Free energy of the ternary alloy on the square–octagon lattice

The infinite square–octagon lattice has sites A, B, C and D in each cell (x,y). The bonds are A–B, A–C, A–D(0,−1), B–C(−1,0), B–D, C–D and their translates, where a bare letter means cell 0. Each site holds an atom a, b or c, at equal chemical potentials. aᵢ is 1 if site i holds a, [ab]ᵢⱼ is 1 if the two sites hold one a and one b, both are otherwise 0, and so on. The Boltzmann weight has a factor (5/3)^([ab]ᵢⱼ) · (3/4)^([ac]ᵢⱼ − [bc]ᵢⱼ) for each bond. Z sums these weights on a box of N sites with free boundaries. Bound p = lim (ln Z)/N, which is −βf per site.

Bounds are rounded outwards (lower ones down, upper ones up). Gaps and percentages come from the printed numbers.

Give the states a, b, c independent probabilities (1/3, 13/30, 7/30) on every site. By Gibbs–Bogoliubov, p is at least any state's entropy plus its mean log weight, here 1.06815 + (13/30) ln(5/3) + (7/30) ln(3/4) + 0.30333 ln(4/3), so p ≥ 1.3096.

Order the sites by y, then x, then letter, and write the weight as a product of one factor W per site, which depends on that site and on a few earlier ones, its shield. Summing over the last site turns its W into a number R(shield), and so on backwards, so each site multiplies Z by between min R and max R. Moving a positive factor from some sites in one W to their translates in another leaves p unchanged, and can make R more even. Each site is numbered 0, and its shield 1, 2, … is the first k of its list, but always includes those before the semicolon, with which it interacts.
A: D(0,−1); C(−1,0), D(1,−1), D(−1,0), D(2,−1), D(3,−1)
B: A, C(−1,0); D(1,−1), D(−1,0), D(2,−1), D(−2,0)
C: A; B, D(1,−1), D(2,−1), D(−1,0), D(3,−1)
D: C, B; D(−1,0), D(−2,0), D(1,−1), D(2,−1)

With nothing moved, only the sites that interact with site 0 matter.
A: W = (5/3)^([ab]₀₁) · (3/4)^([ac]₀₁ − [bc]₀₁), so R(a) = 1 + 5/3 + 3/4 = 41/12, R(b) = 5/3 + 1 + 4/3 = 4, R(c) = 3/4 + 4/3 + 1 = 37/12.
B: W = (5/3)^([ab]₀₁ + [ab]₀₂) · (3/4)^([ac]₀₁ + [ac]₀₂ − [bc]₀₁ − [bc]₀₂), so R(aa) = 1 + 25/9 + 9/16 = 625/144, R(ab) = R(ba) = 2×5/3 + 1 = 13/3, R(ac) = R(ca) = 2×3/4 + 20/9 = 67/18, R(bb) = 25/9 + 1 + 16/9 = 50/9, R(bc) = R(cb) = 5/4 + 2×4/3 = 47/12, R(cc) = 9/16 + 16/9 + 1 = 481/144.
C: W = (5/3)^([ab]₀₁) · (3/4)^([ac]₀₁ − [bc]₀₁), so R(a) = 1 + 5/3 + 3/4 = 41/12, R(b) = 5/3 + 1 + 4/3 = 4, R(c) = 3/4 + 4/3 + 1 = 37/12.
D: W = (5/3)^([ab]₀₁ + [ab]₀₂) · (3/4)^([ac]₀₁ + [ac]₀₂ − [bc]₀₁ − [bc]₀₂), so R(aa) = 1 + 25/9 + 9/16 = 625/144, R(ab) = R(ba) = 2×5/3 + 1 = 13/3, R(ac) = R(ca) = 2×3/4 + 20/9 = 67/18, R(bb) = 25/9 + 1 + 16/9 = 50/9, R(bc) = R(cb) = 5/4 + 2×4/3 = 47/12, R(cc) = 9/16 + 16/9 + 1 = 481/144.
Hence 37/12 × 481/144 × 37/12 × 481/144 ≤ e^(4p) ≤ 4 × 50/9 × 4 × 50/9, and 1.166 ≤ p ≤ 1.551.

At k = 1, move factors from 1 of A to 0 of D; 2 of B to 0 of C; 1 of C to 0 of A; 1 of B to 0 of A and 1 of D to 0 of C.
A: W = (5/3)^([ab]₀₁) · (3/4)^([ac]₀₁ − [bc]₀₁) · (7/8)^(−a₀ + a₁) · (4/5)^(−b₀ + b₁) · (6/5)^b₀, so R(a) = 1 + 35/16 + 21/32 = 123/32, R(b) = 32/21 + 6/5 + 16/15 = 398/105, R(c) = 6/7 + 2 + 1 = 27/7.
B: W = (5/3)^([ab]₀₁ + [ab]₀₂) · (3/4)^([ac]₀₁ + [ac]₀₂ − [bc]₀₁ − [bc]₀₂) · (6/7)^a₂ · (5/6)^b₁ · (4/5)^b₂, so R(aa) = 625/168, R(ab) = 52/15, R(ac) = 2×3/4 + 20/9 = 67/18, R(ba) = 2×25/21 + 5/7 = 65/21, R(bb) = 100/27, R(bc) = 235/72, R(ca) = 67/21, R(cb) = 47/15, R(cc) = 481/144.
C: W = (5/3)^([ab]₀₁) · (3/4)^([ac]₀₁ − [bc]₀₁) · (7/6)^a₀ · (7/8)^a₁ · (5/4)^(b₀ − b₁) · (6/5)^b₀, so R(a) = 49/48 + 35/16 + 21/32 = 371/96, R(b) = 14/9 + 6/5 + 16/15 = 172/45, R(c) = 7/8 + 2 + 1 = 31/8.
D: W = (5/3)^([ab]₀₁ + [ab]₀₂) · (3/4)^([ac]₀₁ + [ac]₀₂ − [bc]₀₁ − [bc]₀₂) · (8/7)^a₀ · (5/4)^b₀ · (5/6)^b₁, so R(aa) = 1.143 + 3.472 + 0.563 = 5.178, R(ab) = 4.988, R(ac) = R(ca) = 4.385, R(ba) = 4.157, R(bb) = 5.169, R(bc) = 1.190 + 1.389 + 1.111 = 3.690, R(cb) = 4.429, R(cc) = 3.865.
Hence, rounding outwards, 398/105 × 65/21 × 172/45 × 3.690 ≤ e^(4p) ≤ 27/7 × 67/18 × 31/8 × 5.178, and 1.277 ≤ p ≤ 1.416.

Next, arbitrary moved factors are optimized for each side separately, the lower one by a local search. The upper bound is then the Markov entropy decomposition, which replaces the entropy per site by that of a site given its shield. Gaps are relative to Δ = p − 1.2689, the gain over uniformly random states, which is 0.0898 at the midpoint of the best bounds.
k | shield states | p ≥ | p ≤ | gap/Δ | time
1 | 24 | 1.335 | 1.388 | 59% | 0.2 s
2 | 36 | 1.3552 | 1.3618 | 7.3% | 0.2 s
3 | 108 | 1.35860 | 1.35886 | 0.29% | 0.3 s
4 | 324 | 1.35867 | 1.35880 | 0.14% | 0.6 s
5 | 972 | 1.3587289 | 1.3587366 | 0.0086% | 3 s
6 | 2,916 | 1.3587312 | 1.3587343 | 0.0035% | 17 s

The Bethe approximation, 1.35795, lies 0.87% of Δ below the best lower bound. At k = 4, the upper bound is 1.551 with nothing moved, 1.3875 with one-site factors, 1.35882 with pairs and 1.35880 with triples, as with all factors.

The local distribution that attains the k = 6 upper bound has, uncertified, ⟨[ab]ᵢⱼ⟩ = 0.380, ⟨[ac]ᵢⱼ⟩ = 0.108 and ⟨[bc]ᵢⱼ⟩ = 0.230, against 0.289, 0.156 and 0.202 in the product state. With the weight (4/3)^([bc]ᵢⱼ) changed to w^([bc]ᵢⱼ), the bounds on p are these.
w | product state ≥ | k = 4 ≥ | k = 4 ≤
11/10 | 1.257 | 1.301127 | 1.301216
6/5 | 1.279 | 1.325051 | 1.325151
5/4 | 1.290 | 1.33744 | 1.33755
4/3 | 1.309 | 1.35867 | 1.35880
3/2 | 1.346 | 1.40309 | 1.40330
5/3 | 1.383 | 1.44973 | 1.45006
5/2 | 1.603 | 1.7009 | 1.7048